7 repelling beads joined by 11 springs

Classical beads a to g move in three dimensions. Each of the springs ab, ad, af, bc, be, bf, cd, cg, de, df, ef has the energy r²/2, and each of the 21 pairs of beads adds 1/r, r being their distance. Springs can cross. Enclose the lowest energy E₀.

Bounds are rounded outwards (lower ones down, upper ones up), the best c down, and energies in other dimensions up. Gaps come from the printed bounds.

For any w > 0, 1/r ≥ m(w) − wr²/2 with m = (3/2)w^(1/3), and equality at w = 1/r³. Giving each pair a weight w leaves Σ m(w) plus a quadratic form in the positions, with the matrix Ω = L − L(w), where L is the springs' graph Laplacian and L(w) that of the weights. So Ω ⪰ 0 proves E₀ ≥ Σ m(w).

Equal weights. The degrees are 3, 4, 3, 4, 3, 4, 1, and det(λ − L) = λ(λ − 3)(λ − 4)(λ − 5)(λ³ − 10λ² + 26λ − 14). Its lowest nonzero root, 0.7269, must cover the eigenvalue 7w of L(w), so w = 0.1038 (rounded down) and E₀ ≥ 14.80.

Paths. There are 11, 7, 3 pairs at graph distances D = 1, 2, 3. Try w = c/D³. By Cauchy–Schwarz a pair's r² is at most D times the sum of r² along a shortest path, so it loads each spring there by c/D², shared equally among such paths. The loads, divided by c, are
bc cd: 1 + (11/4)/4 + (3/2)/9 = 1.8542
cg: 1 + 2/4 + 3/9 = 1.8333
ab ad be de: 1 + (13/12)/4 + (1/2)/9 = 1.3264
bf df: 1 + (3/4)/4 + (1/2)/9 = 1.2431
af ef: 1 + (1/3)/4 = 1.0833
Loads up to 1 keep Ω ⪰ 0, so c ≈ 0.5393. The unrounded c gives m ≈ 1.2210, 0.6105, 0.4070 and E₀ ≥ 18.92. Testing Ω directly allows c = 0.6057, for 19.67.

Free weights. E is convex in the Gram matrix of the beads, so its minimum in 6 dimensions is easy to find, and its unrounded distances give the best w, here rounded down.
pairs | D | r | w | m
ab ad be de | 1 | 1.142 | 0.671 | 1.3132
af ef | 1 | 0.972 | 1.08 | 1.5390
bc cd | 1 | 1.316 | 0.438 | 1.1392
bf df | 1 | 1.083 | 0.788 | 1.3855
cg | 1 | 1.249 | 0.513 | 1.2008
ac ce | 2 | 1.880 | 0.15 | 0.7970
ae | 2 | 1.733 | 0.192 | 0.8653
bd | 2 | 1.135 | 0.683 | 1.3210
bg dg | 2 | 2.501 | 0.0638 | 0.5994
cf | 2 | 2.109 | 0.106 | 0.7099
ag eg | 3 | 3.043 | 0.0354 | 0.4925
fg | 3 | 3.358 | 0.0264 | 0.4466
Ω has the diagonal 0.201, 0.685, 1.205, 0.685, 0.201, 0.132, 0.262, and exact elimination finds only the positive pivots 0.201, 0.146, 0.407, 0.004, 0.01, 0.001. So E₀ ≥ 21.701. Weights of 14 digits (<0.01 s) give 21.715531, and with the best of 150 descents in 3D,
21.715531 ≤ E₀ ≤ 21.715532.

Relative to the upper bound, the gap is 32% with equal weights, 13% with paths, 9.4% with the best c and under 0.0001% with free weights. The relaxed optimum spans 3 dimensions (numerically), with Σx² = 8.22, 1.50, 0.644 along its principal axes. The best energies found in 1D (25.8080) and in 2D (22.2909) obey the same bound.